Ground state of a quantum graph with three independent loops and six Dirichlet ends

The wires are AB, AD, AE, BC, BD, CF, DE, EH, FG, HI, HJ, IK, JL, KM, KN, MN, CO, FO, IO, JO, MO, NO of length 1. On each, the Hamiltonian is −d²/dx². At an end marked O, ψ = 0. At the vertices A to N, ψ is continuous and its outgoing slopes add up to zero. Bound the lowest level λ₁.

Bounds are rounded outwards (lower ones down, upper ones up), and the tabulated energies are rounded up. Gaps come from the printed bounds.

The total length is 22, and cutting FG or JL would isolate a part from O, so rearrangement onto an interval with one free end gives λ₁ ≥ π²/1936 ≥ 0.00509.

The torsion function w solves −w″ = 1. Its vertex values, named after the vertices, obey Σ(own − neighbour's)/ℓ = Σℓ/2, summed over a vertex's wires, of lengths ℓ:

6A − 2B − 2D − 2E = 3
−2A + 6B − 2C − 2D = 3
−2B + 6C − 2F = 3
−2A − 2B + 6D − 2E = 3
−2A − 2D + 6E − 2H = 3
−2C + 6F − 2G = 3
−2F + 2G = 1
−2E + 6H − 2I − 2J = 3
−2H + 6I − 2K = 3
−2H + 6J − 2L = 3
−2I + 6K − 2M − 2N = 3
−2J + 2L = 1
−2K + 6M − 2N = 3
−2K − 2M + 6N = 3

So (A, B, C, D, E, F, G, H, I, J, K, L, M, N) = (5173, 4560, 2428, 5173, 4880, 1818, 2120, 3388, 2080, 2298, 1946, 2600, 1426, 1426)/604.

wire | ℓ | w, with x from the first end | maximum | ∫w | ∫w²
AB | 1 | 5173/604 − 311x/604 − x²/2 | 8.565 at A | 8.140 | 66.35
AD | 1 | 5173/604 + x/2 − x²/2 | 8.690 at x = 1/2 | 8.648 | 74.79
AE | 1 | 5173/604 + 9x/604 − x²/2 | 8.565 at x = 9/604 | 8.405 | 70.67
BC | 1 | 1140/151 − 915x/302 − x²/2 | 7.550 at B | 5.868 | 35.47
BD | 1 | 1140/151 + 915x/604 − x²/2 | 8.565 at D | 8.140 | 66.35
CF | 1 | 607/151 − 77x/151 − x²/2 | 4.020 at C | 3.598 | 13.03
DE | 1 | 5173/604 + 9x/604 − x²/2 | 8.565 at x = 9/604 | 8.405 | 70.67
EH | 1 | 1220/151 − 595x/302 − x²/2 | 8.079 at E | 6.928 | 48.50
FG | 1 | 909/302 + x − x²/2 | 3.510 at G | 3.343 | 11.20
HI | 1 | 847/151 − 503x/302 − x²/2 | 5.609 at H | 4.610 | 21.64
HJ | 1 | 847/151 − 197x/151 − x²/2 | 5.609 at H | 4.790 | 23.22
IK | 1 | 520/151 + 42x/151 − x²/2 | 3.482 at x = 42/151 | 3.416 | 11.68
JL | 1 | 1149/302 + x − x²/2 | 4.305 at L | 4.138 | 17.15
KM | 1 | 973/302 − 109x/302 − x²/2 | 3.222 at K | 2.875 | 8.33
KN | 1 | 973/302 − 109x/302 − x²/2 | 3.222 at K | 2.875 | 8.33
MN | 1 | 713/302 + x/2 − x²/2 | 2.486 at x = 1/2 | 2.444 | 5.98
CO | 1 | 607/151 − 1063x/302 − x²/2 | 4.020 at C | 2.093 | 5.73
FO | 1 | 909/302 − 379x/151 − x²/2 | 3.010 at F | 1.588 | 3.28
IO | 1 | 520/151 − 889x/302 − x²/2 | 3.444 at I | 1.805 | 4.25
JO | 1 | 1149/302 − 499x/151 − x²/2 | 3.805 at J | 1.986 | 5.15
MO | 1 | 713/302 − 281x/151 − x²/2 | 2.361 at M | 1.264 | 2.06
NO | 1 | 713/302 − 281x/151 − x²/2 | 2.361 at N | 1.264 | 2.06

For a positive function, the least value of −w″/w is a lower bound (Barta), so λ₁ ≥ 1/max w ≥ 0.1150. As a trial state, w gives λ₁ ≤ ∫w/∫w² ≈ 96.62/575.9, at most 0.1678.

Grounding one more vertex (ψ = 0 there) gives a lowest level of at most λ₂. The new torsion function peaks at 2.848 for A, 3.320 for B, 6.227 for C, 2.848 for D, 5/2 for E, 7.867 for F, 8.315 for G, 43/8 for H, 181/24 for I, 7.489 for J, 8.249 for K, 8.139 for L, 8.499 for M and 8.499 for N. With E grounded it has A = 2, B = 5/2, C = 2, D = 2, F = 2, G = 5/2, H = 37/21, I = 40/21, J = 79/42, K = 103/42, L = 50/21, M = 83/42, N = 83/42 and peaks at B and at G, so Barta gives λ₂ ≥ 0.400.

With more digits, the energy of w is 96.625/575.90 ≈ 0.16778, and its variance is 22/575.90 − 0.16778² ≈ 0.01005. Temple's bound is 0.16778 − 0.01005/(0.4 − 0.16778), so λ₁ ≥ 0.1245, above Barta's 0.1150. Each further step solves −v″ = w and replaces w by v. The table gives its energy and variance, and Temple's bound both with λ₂ ≥ 0.4 and with λ₂ ≥ 0.505, which an exact count of levels proves.

step | upper | variance | lower, with 0.4 | with 0.505 | smaller gap/upper | time so far
1 | 0.1678 | 0.01005 | 0.1245 | 0.1379 | 18% | 1 ms
2 | 0.1533 | 0.000469 | 0.1513 | 0.1519 | 0.91% | 5 ms
3 | 0.15222 | 3.6×10⁻⁵ | 0.15207 | 0.15211 | 0.072% | 7 ms
4 | 0.1521290 | 2.9×10⁻⁶ | 0.1521173 | 0.1521207 | 0.0055% | 10 ms